H₄³⁺ as a square, lowest π state: a lower bound from the local energy of a combination of Slater functions

An electron moves around these fixed nuclei, with positions (x, y, z) in bohr:
  1: charge 1 at (4, 4, 0)
  2: charge 1 at (−4, 4, 0)
  3: charge 1 at (−4, −4, 0)
  4: charge 1 at (4, −4, 0)
E is the lowest level that is odd in z. In atomic units, without the constant repulsion between the nuclei, H = −∇²/2 + V, where V is the sum over the nuclei of −(charge)/(distance from the nucleus). The lowest such state is χ = z times a positive function, as it has no nodes beyond those that its symmetry forces. Since ∇²χ = 0, ∇²(χf) = χΔf, where Δf = ∇²f + 2∇χ·∇f/χ.
A variational calculation with many Gaussians gives E ≈ −0.4965 (computed). The task is to prove a lower bound without a basis set.

Terms that are alike share a coefficient, and are written as sums:
  Σ is over all the nuclei
  Σ_K is over the pairs (1, 2), (1, 4), (2, 3) and (3, 4), 8.0 apart
  Σ_L is over the pairs (1, 3) and (2, 4), 11 apart
  Σ_T is over the triples (1, 2, 3), (1, 4, 3), (2, 1, 4) and (2, 3, 4)
Inside a sum, a, b and d are the electron's distances from the first, second and third nucleus. So |∇a| = 1 and Δa = 4/a, and c = ∇a·∇b is the cosine of the angle between the directions to the two nuclei. Also r² = x² + y² + z².

For a positive function P, which may have cusps but no kink across a surface, the local energy of φ = χP is
  W = Hφ/φ = V − ΔP/(2P).
For any state ψ of this symmetry, integration by parts gives ⟨ψ|H − W|ψ⟩ = ∫|∇ψ − ψ∇φ/φ|²/2 ≥ 0, so E ≥ inf W (Barta's inequality). If P is a linear combination of fixed functions, W ≥ a given bound is one linear constraint on the coefficients for each point, so the best bound comes from linear programs, and needs no integrals. Only a few constraints are active. Adding a multiple of f to P changes W at the rate ((V − W)f − Δf/2)/P. The sum of these rates, weighted by the active constraints' Lagrange multipliers, is the rate at which the best bound starts to change, so it gives the coefficient's sign. The exception is an f that outgrows P far away, as a negative coefficient would then make P negative. Limits are for ε → 0⁺. Where W diverges, the constraint is that its leading coefficient is not negative, and the rates are those of that coefficient. The rates use the printed coefficients. Multipliers and optimized values are only computed. The multipliers add up to 1, apart from those where W diverges, and negligible ones are left out. “Proved” means that P > 0 and W ≥ the bound were verified for all configurations by interval arithmetic on boxes, with 1/r as a coordinate far away, and with each pole bounded through its coefficient. Proved bounds are rounded down, and the gaps and their percentages come from the bounds and E as printed.

Far away, W tends to −k²/2 if P falls off as exp(−kr), so the bound can only approach E if k ≤ √(−2E) ≈ 0.996. Start with equal orbitals on all the nuclei, P = Σ(exp(−0.96a)). At a nucleus, W has a pole with coefficient 1.92/P minus the charge. For one nucleus of each kind:
  nucleus 1: P ≈ 1.001, coefficient 0.918
No pole is negative, and E ≥ −0.83 is proved, which leaves a gap of 0.33 to the computed E. W is lowest at (0, 0, 0), 5.7 from nuclei 1, 2, 3 and 4, which is constraint (1).

Each new term comes from a scan of simple ones, with exponents and constants sized from the variational calculation. Every candidate in turn is added, with all the coefficients roughly optimized, and is set aside if that fails or makes them very large. One of the rest is picked by how close its bound comes to the computed E, with a penalty for a long formula. The other candidates shown are sampled afterwards, favouring those that gain, but leaving out any that beat it or nearly tie. Pairs of the candidates shown are tried too, though some may be skipped. A pair is kept only if it looks clearly better than those tried that include the term picked and have no tiny coefficient. The search also tries dropping a term that it added earlier. These tries are reported only when they are adopted.

Round 1. About 50 candidates are tried for a term βf, including these:
  f = Σ_K(ab exp(−0.48a − 0.48b)), Δf = Σ_K((4a/b + 4b/a − 0.96a(3 + c) − 0.96b(3 + c) + 2c + 0.4608ab(1 + c)) exp(−0.48a − 0.48b)). It outgrows P far away, so β ≥ 0.
  f = Σ_K((a + b)² exp(−0.48a − 0.48b)), Δf = Σ_K((8(a + b)/a − 1.92(a + b)²/a + 8(a + b)/b − 1.92(a + b)²/b + 4(1 + c) − 3.84(1 + c)(a + b) + 0.4608(1 + c)(a + b)²) exp(−0.48a − 0.48b)). It outgrows P far away, so β ≥ 0.
  f = Σ_T((a + b + d) exp(−0.32a − 0.32b − 0.32d)). It outgrows P far away, so β ≥ 0.
  f = Σ_L(exp(−0.48a − 0.96b) + exp(−0.96a − 0.48b)), Δf = Σ_L((−1.92/a − 3.84/b + 0.2304(5 + 4c)) exp(−0.48a − 0.96b) + (−3.84/a − 1.92/b + 0.2304(5 + 4c)) exp(−0.96a − 0.48b)).
  f = Σ(a exp(−0.96a)), Δf = Σ((4/a − 5.76 + 0.9216a) exp(−0.96a)). It outgrows P far away, so β ≥ 0.
  f = exp(−1.5√(20 + r²)), Δf = (2.25r²/(20 + r²) + 1.5r²/((20 + r²)√(20 + r²)) − 7.5/√(20 + r²)) exp(−1.5√(20 + r²)).
  f = Σ(a³ exp(−0.96a)), Δf = Σ((18a − 9.6a² + 0.9216a³) exp(−0.96a)). It outgrows P far away, so β ≥ 0.
With all the coefficients optimized again:
  f | rate at (1) | best β | bound
  Σ_K(ab exp(−0.48a − 0.48b)) | 8.8 | 0.24 | −0.595
  Σ_K((a + b)² exp(−0.48a − 0.48b)) | 33 | 0.19 | −0.579
  Σ_T((a + b + d) exp(−0.32a − 0.32b − 0.32d)) | 6.2 | 1.9 | −0.532
  Σ_L(exp(−0.48a − 0.96b) + exp(−0.96a − 0.48b)) | 0.034 | 17 | −0.719
  Σ(a exp(−0.96a)) | 0.61 | 0.46 | −0.751
  exp(−1.5√(20 + r²)) | 0.067 | 14 | −0.723
  Σ(a³ exp(−0.96a)) | 41 | 0.022 | −0.649
Keep Σ_T((a + b + d) exp(−0.32a − 0.32b − 0.32d)), so that P = Σ(exp(−0.96a)) + β Σ_T((a + b + d) exp(−0.32a − 0.32b − 0.32d)).
With β = 2, E ≥ −0.532 is proved, which leaves a gap of 0.036.
At the optimum, the active constraint is:
  (1) (3.3, 8.7, 0), 4.8 from nucleus 1: multiplier 1

Round 2. About 50 candidates are tried for a term γf, including these:
  f = Σ_K(exp(−0.96b)/(10 + a) + exp(−0.96a)/(10 + b)), Δf = Σ_K((−3.84/(a(10 + b)) + 0.9216/(10 + b) − 4/(b(10 + b)²) + 1.92c/(10 + b)² + 2/(10 + b)³) exp(−0.96a) + (−3.84/(b(10 + a)) + 0.9216/(10 + a) − 4/(a(10 + a)²) + 1.92c/(10 + a)² + 2/(10 + a)³) exp(−0.96b)).
  f = Σ(a³ exp(−0.96a)). It outgrows P far away, so γ ≥ 0.
  f = Σ_L(exp(−0.48a − 0.48b)), Δf = Σ_L((−1.92/a − 1.92/b + 0.4608(1 + c)) exp(−0.48a − 0.48b)).
  f = Σ_L((a + b) exp(−0.48a − 0.48b)), Δf = Σ_L((4/a − 1.92(a + b)/a + 4/b − 1.92(a + b)/b − 1.92(1 + c) + 0.4608(1 + c)(a + b)) exp(−0.48a − 0.48b)).
  f = Σ(a exp(−0.96a)).
  f = Σ(a² exp(−3a)), Δf = Σ((10 − 24a + 9a²) exp(−3a)).
With all the coefficients optimized again:
  f | rate at (1) | best γ | bound
  Σ_K(exp(−0.96b)/(10 + a) + exp(−0.96a)/(10 + b)) | −0.00080 | −4.5 | −0.528
  Σ(a³ exp(−0.96a)) | 7.3 | 0.0031 | −0.526
  Σ_L(exp(−0.48a − 0.48b)) | −0.00034 | −15 | −0.527
  Σ_L((a + b) exp(−0.48a − 0.48b)) | −0.0024 | −6.4 | −0.521
  Σ(a exp(−0.96a)) | 0.17 | 0.32 | −0.517
  Σ(a² exp(−3a)) | −0.00095 | −1.5 | −0.531
Keep Σ(a exp(−0.96a)), so that P = Σ(exp(−0.96a)) + β Σ_T((a + b + d) exp(−0.32a − 0.32b − 0.32d)) + γ Σ(a exp(−0.96a)).
With γ = 0.3 and β = 3.2, E ≥ −0.517 is proved, which leaves a gap of 0.021.
At the optimum, the active constraints are:
  (1) (0, 8.7, 0), 6.2 from nuclei 1 and 2: multiplier 0.83
  (2) (2.84, 2.85, 0), 1.6 from nucleus 1: multiplier 0.17

Round 3. About 45 candidates are tried for a term δf, including these:
  f = Σ_K((a + b) exp(−0.48a − 0.48b)), Δf = Σ_K((4/a − 1.92(a + b)/a + 4/b − 1.92(a + b)/b − 1.92(1 + c) + 0.4608(1 + c)(a + b)) exp(−0.48a − 0.48b)).
  f = Σ_K(exp(−0.96b)/(5 + a) + exp(−0.96a)/(5 + b)), Δf = Σ_K((−3.84/(a(5 + b)) + 0.9216/(5 + b) − 4/(b(5 + b)²) + 1.92c/(5 + b)² + 2/(5 + b)³) exp(−0.96a) + (−3.84/(b(5 + a)) + 0.9216/(5 + a) − 4/(a(5 + a)²) + 1.92c/(5 + a)² + 2/(5 + a)³) exp(−0.96b)).
  f = Σ_K(exp(−0.48a − 0.48b)), Δf = Σ_K((−1.92/a − 1.92/b + 0.4608(1 + c)) exp(−0.48a − 0.48b)).
  f = z² exp(−0.96√(20 + r²))/(20 + r²), Δf = (6/(20 + r²) − 8.64z²/((20 + r²)√(20 + r²)) − 18z²/(20 + r²)² + 0.9216r²z²/(20 + r²)² + 4.8r²z²/((20 + r²)²√(20 + r²)) + 8r²z²/(20 + r²)³) exp(−0.96√(20 + r²)).
  f = Σ_T(abd exp(−0.32a − 0.32b − 0.32d)). It outgrows P far away, so δ ≥ 0.
With all the coefficients optimized again:
  f | rates at (1), (2) | weighted sum | best δ | bound
  Σ_K((a + b) exp(−0.48a − 0.48b)) | 0.057, −0.0025 | 0.047 | 1.0 | −0.5067
  Σ_K(exp(−0.96b)/(5 + a) + exp(−0.96a)/(5 + b)) | −0.0014, 0.0095 | 0.00045 | 15 | −0.5154
  Σ_K(exp(−0.48a − 0.48b)) | 0.0030, 0.0040 | 0.0032 | 4.1 | −0.5121
  z² exp(−0.96√(20 + r²))/(20 + r²) | −0.000040, −0.00025 | −0.000076 | −32 | −0.5148
  Σ_T(abd exp(−0.32a − 0.32b − 0.32d)) | 0.41, −0.89 | 0.19 | 0.0044 | −0.5162
Keep Σ_K((a + b) exp(−0.48a − 0.48b)), so that P = Σ(exp(−0.96a)) + β Σ_T((a + b + d) exp(−0.32a − 0.32b − 0.32d)) + γ Σ(a exp(−0.96a)) + δ Σ_K((a + b) exp(−0.48a − 0.48b)).
With δ = 1, γ = 0.3 and β = 2, E ≥ −0.5068 is proved, which leaves a gap of 0.010.
At the optimum, the active constraints are:
  (1) (2.3, 2.3, 0), 2.4 from nucleus 1: multiplier 0.98
  (2) (0, 0, 0), 5.7 from nuclei 1, 2, 3 and 4: multiplier 0.02
  (3) (4 + ε, 4, 0), on nucleus 1: the coefficient of 1/ε in W, multiplier 0.003

Round 4. So far k = 0.96. Try other values in P = Σ(exp(−ka)) + β Σ_T((a + b + d) exp(−ka/3 − kb/3 − kd/3)) + γ Σ(a exp(−ka)) + δ Σ_K((a + b) exp(−0.5ka − 0.5kb)), with k/3 rounded up to two digits, optimizing the coefficients for each:
  k = 0.71: −0.5802
  k = 0.79: set aside (meaning that the optimization failed, or made a coefficient far larger)
  k = 0.86: set aside
  k = 0.93: −0.5175
  k = 0.96: −0.5067
  k = 0.99: set aside
So k stays at 0.96.

Round 5. About 45 candidates are tried for a term ηf, including these:
  f = Σ_K((a + b)² exp(−0.48a − 0.48b)). It outgrows P far away, so η ≥ 0.
  f = Σ_L((a + b)² exp(−0.48a − 0.48b)), Δf = Σ_L((8(a + b)/a − 1.92(a + b)²/a + 8(a + b)/b − 1.92(a + b)²/b + 4(1 + c) − 3.84(1 + c)(a + b) + 0.4608(1 + c)(a + b)²) exp(−0.48a − 0.48b)). It outgrows P far away, so η ≥ 0.
  f = Σ_K(exp(−0.48a − 0.96b) + exp(−0.96a − 0.48b)), Δf = Σ_K((−1.92/a − 3.84/b + 0.2304(5 + 4c)) exp(−0.48a − 0.96b) + (−3.84/a − 1.92/b + 0.2304(5 + 4c)) exp(−0.96a − 0.48b)).
  f = Σ_K((a − b) exp(−0.96a) + (b − a) exp(−0.96b)), Δf = Σ_K((4/a − 3.84(a − b)/a − 4/b + 1.92(c − 1) + 0.9216(a − b)) exp(−0.96a) + (−4/a + 4/b − 3.84(b − a)/b + 1.92(c − 1) + 0.9216(b − a)) exp(−0.96b)).
With all the coefficients optimized again:
  f | rates at (1), (2), (3) | weighted sum | best η | bound
  Σ_K((a + b)² exp(−0.48a − 0.48b)) | −0.23, −0.17, −0.95 | −0.23 | no gain (meaning under about 1% of what is left to gain)
  Σ_L((a + b)² exp(−0.48a − 0.48b)) | −0.065, 0.018, −0.21 | −0.064 | no gain
  Σ_K(exp(−0.48a − 0.96b) + exp(−0.96a − 0.48b)) | 0.0025, −0.00074, 0.023 | 0.0025 | 1.0 | −0.5053
  Σ_K((a − b) exp(−0.96a) + (b − a) exp(−0.96b)) | 0.19, 0.040, −11 | 0.15 | 0.0099 | −0.5055
Keep Σ_K(exp(−0.48a − 0.96b) + exp(−0.96a − 0.48b)), so that P = Σ(exp(−0.96a)) + β Σ_T((a + b + d) exp(−0.32a − 0.32b − 0.32d)) + γ Σ(a exp(−0.96a)) + δ Σ_K((a + b) exp(−0.48a − 0.48b)) + η Σ_K(exp(−0.48a − 0.96b) + exp(−0.96a − 0.48b)).
With η = 1, δ = 1.3, γ = 0.3 and β = 2.43, E ≥ −0.5054 is proved, which leaves a gap of 0.0089.
At the optimum, the active constraints are:
  (1) (4.3, 4.3, 5.7), 5.7 from nucleus 1: multiplier 0.84
  (2) (0, 0, 7.8), 9.6 from nuclei 1, 2, 3 and 4: multiplier 0.1
  (3) (2.6, 2.6, 0), 2.0 from nucleus 1: multiplier 0.06
  (4) (4 + ε, 4, 0), on nucleus 1: the coefficient of 1/ε in W, multiplier 0.0077

Round 6. About 45 candidates are tried for a term ζf, including these:
  f = Σ_L(exp(−0.96b)/(10 + a) + exp(−0.96a)/(10 + b)), Δf = Σ_L((−3.84/(a(10 + b)) + 0.9216/(10 + b) − 4/(b(10 + b)²) + 1.92c/(10 + b)² + 2/(10 + b)³) exp(−0.96a) + (−3.84/(b(10 + a)) + 0.9216/(10 + a) − 4/(a(10 + a)²) + 1.92c/(10 + a)² + 2/(10 + a)³) exp(−0.96b)).
  f = z² exp(−0.96√(20 + r²))/(20 + r²).
  f = Σ_K(exp(−0.75a − 0.75b)), Δf = Σ_K((−3/a − 3/b + 1.125 + 1.125c) exp(−0.75a − 0.75b)).
  f = Σ(exp(−1.5a)), Δf = Σ((2.25 − 6/a) exp(−1.5a)).
With all the coefficients optimized again:
  f | rates at (1), (2), (3), (4) | weighted sum | best ζ | bound
  Σ_L(exp(−0.96b)/(10 + a) + exp(−0.96a)/(10 + b)) | −0.000258, −0.0000916, 0.000968, 0.0222 | 0.0000031 | no gain
  z² exp(−0.96√(20 + r²))/(20 + r²) | −0.000044, 0.00017, −0.00029, 0 | −0.000037 | no gain
  Σ_K(exp(−0.75a − 0.75b)) | −0.000097, −0.000029, 0.00076, 0.0013 | −0.000029 | −40 | −0.5046
  Σ(exp(−1.5a)) | −0.0016, −0.000040, −0.00064, 1.0 | 0.0063 | 110 | −0.5030
Keep Σ(exp(−1.5a)), so that P = Σ(exp(−0.96a)) + β Σ_T((a + b + d) exp(−0.32a − 0.32b − 0.32d)) + γ Σ(a exp(−0.96a)) + δ Σ_K((a + b) exp(−0.48a − 0.48b)) + η Σ_K(exp(−0.48a − 0.96b) + exp(−0.96a − 0.48b)) + ζ Σ(exp(−1.5a)).
With ζ = 200, η = 1000, δ = 80, γ = 160 and β = 575, E ≥ −0.5032 is proved, which leaves a gap of 0.0067.
At the optimum, the active constraint is:
  (1) (3.3, 3.4, 7.2), 7.3 from nucleus 1: multiplier 1

Round 7. About 40 candidates are tried for a term κf, including these:
  f = Σ_K((a − b) exp(−0.96a) + (b − a) exp(−0.96b)).
  f = Σ_L((a − b) exp(−0.96a) + (b − a) exp(−0.96b)), Δf = Σ_L((4/a − 3.84(a − b)/a − 4/b + 1.92(c − 1) + 0.9216(a − b)) exp(−0.96a) + (−4/a + 4/b − 3.84(b − a)/b + 1.92(c − 1) + 0.9216(b − a)) exp(−0.96b)).
  f = exp(−1.5√(20 + r²)).
  f = exp(−0.96√(50 + r²)), Δf = (0.9216r²/(50 + r²) + 0.96r²/((50 + r²)√(50 + r²)) − 4.8/√(50 + r²)) exp(−0.96√(50 + r²)).
The rates are left out, because not all their weighted sums are reliable.
With all the coefficients optimized again:
  f | best κ | bound
  Σ_K((a − b) exp(−0.96a) + (b − a) exp(−0.96b)) | 0.065 | −0.5026
  Σ_L((a − b) exp(−0.96a) + (b − a) exp(−0.96b)) | 0.088 | −0.5024
  exp(−1.5√(20 + r²)) | −270 | −0.5028
  exp(−0.96√(50 + r²)) | −390 | −0.5020
Keep exp(−0.96√(50 + r²)), so that P = Σ(exp(−0.96a)) + β Σ_T((a + b + d) exp(−0.32a − 0.32b − 0.32d)) + γ Σ(a exp(−0.96a)) + δ Σ_K((a + b) exp(−0.48a − 0.48b)) + η Σ_K(exp(−0.48a − 0.96b) + exp(−0.96a − 0.48b)) + ζ Σ(exp(−1.5a)) + κ exp(−0.96√(50 + r²)).
With κ = −400, ζ = 2, η = 13, δ = 0.9, γ = 1.9 and β = 11.1, E ≥ −0.5022 is proved, which leaves a gap of 0.0057.

In all, P = Σ(exp(−0.96a)) + 11.1 Σ_T((a + b + d) exp(−0.32a − 0.32b − 0.32d)) + 1.9 Σ(a exp(−0.96a)) + 0.9 Σ_K((a + b) exp(−0.48a − 0.48b)) + 13 Σ_K(exp(−0.48a − 0.96b) + exp(−0.96a − 0.48b)) + 2 Σ(exp(−1.5a)) − 400 exp(−0.96√(50 + r²))
gives E ≥ −0.5022. The gap is 1.1% of the binding energy, −E.